Closed-walk bounds for the Γ-matrix Kitaev model on a bond-depleted simple cubic lattice, K = (1, 3, 1, 1)

Spins 3/2, each with five anticommuting Hermitian matrices Γ that square to 1, sit on an infinite simple cubic lattice with 1/3 of its bonds removed. Its 3D cell has three sites (A1, A2, B), and A1(1,0,0) is A1 shifted by (1,0,0) cells. Each cell's six bonds form four symmetry classes:
class 1, K₁ = 1: A1–A1(1,0,0), A2–A2(1,0,0) (making chains)
class 2, K₂ = 3: B–B(0,1,0) (making chains)
class 3, K₃ = 1: A1–B(0,0,−1), A2–B (making three-site paths)
class 4, K₄ = 1: A1–A2 (making dimers)
A site uses a different Γ for each of its bonds in H = Σ K ΓᵢΓⱼ. Bound the ground-state energy per site, e, without assuming a flux sector.

Bounds are rounded outwards (lower ones down, upper ones up), and any percentage after “over” down. Gaps come from the printed bounds.

Kitaev's mapping turns H into free Majorana fermions with conserved bond signs uᵢⱼ = −uⱼᵢ = ±1. For the best signs, e = −⟨|ε|⟩/2, averaged over the eigenvalues ε of Mᵢⱼ = iKuᵢⱼ. Row sums show |ε| ≤ 8. The moments μₙ = ⟨εⁿ⟩ count closed walks, and odd loops cancel against their reverses. Let w₁, w₂, w₃ be the mean product of iu around these loops, from −1 (π flux) to 1:
w₁: A1–A2–A2(1,0,0)–A1(1,0,0), one square a cell
w₂: A1–A2–A2(1,0,0)–A2(2,0,0)–A1(2,0,0)–A1(1,0,0), one hexagon a cell
w₃: A1–A1(1,0,0)–B(1,0,−1)–A2(1,0,−1)–A2(0,0,−1)–B(0,0,−1), one hexagon a cell
With ΣK² = 4 at A1 and 20 at B,
  μ₂ = 28/3
  μ₄ = 692/3 + (8/3)w₁
  μ₆ = 22168/3 + 48w₁ + 4w₂ + 4w₃
  μ₈ = 771148/3 + (3040/3)w₁ + (304/3)w₂ + (800/3)w₃ + (784/3)v
where −1 ≤ v ≤ 1 averages the nine further loops a cell that 8 steps can trace.

Cauchy–Schwarz gives e ≥ −√μ₂/2 ≥ −1.5276. An even polynomial that touches t = |ε| from above at 2 and 6 uses more:
  10944 + 3760t² − 92t⁴ + t⁶ − 12288t = (t − 2)²(t − 6)²(76 + 16t + t²) ≥ 0.
Averaging gives 12288⟨|ε|⟩ ≤ 96616/3 − (592/3)w₁ + 4w₂ + 4w₃, which is at most 97232/3, at w₁ = −1, w₂ = 1 and w₃ = 1. So e ≥ −6077/4608 > −1.3188.

For a trial sector, take u = 1 along each bond as listed, but −1 on A1–A2 and B(0,1,0)–B(0,2,0), repeated by (1,1,0), (1,−1,0) and (0,0,1). Then w₁ = −1, w₂ = 1 and w₃ = 1, and this sector has μ₄ = 228 and μ₆ = 22048/3. Hölder's inequality gives e ≤ −√(μ₂³/μ₄)/2 ≤ −0.9441, and polynomials under |ε| of degree 8, 12 and 32 give −1.1518, −1.2246 and −1.2748. An uncertified band sum is −1.2786.

Any even polynomial above |ε| on [0, 8] bounds e from below once every loop is given its worst flux. A linear program picks one of each degree, and Sturm's theorem checks it. The last two columns describe the uncertified optimum, and like the gap they use the loop relations.
degree | loop types | e ≥ | with loop relations | relative gap to −1.2748 | touches at t | w₁, w₂, w₃
2 | 0 | −1.5276 | −1.5276 | 20% | 3.1 | –
4 | 1 | −1.4213 | −1.4213 | 11% | 2.6, 8.0 | −1
6 | 3 | −1.3169 | −1.3169 | 3.3% | 1.9, 5.8 | −1, 1, 1
8 | 9 | −1.3087 | −1.3087 | 2.7% | 1.8, 5.6, 8.0 | −1, 1, 1
10 | 27 | −1.2932 | −1.2931 | 1.4% | 1.6, 4.2, 6.1 | −1, 1, 1
12 | 89 | −1.2911 | −1.2909 | 1.3% | 1.6, 4.0, 6.0, 8.0 | −1, 1, 1
The 2020 loop relations at degree 12 are among the linear inequalities that follow when two loops' signs fix that of a third.

The best lower bound is the table's entry for degree 12 with loop relations, from a separate polynomial that isn't printed. So −1.2909 ≤ e ≤ −1.2748. At degree 12 with the loop relations, w₁ ≥ −0.17 would force e ≥ −1.2747, so over 58% of those squares have π flux; and w₂ ≤ −0.39 would force e ≥ −1.2747, so over 30% of those hexagons have zero flux. The 0.0161 between the bounds is too wide for this energy argument to fix the sign of w₂ or w₃.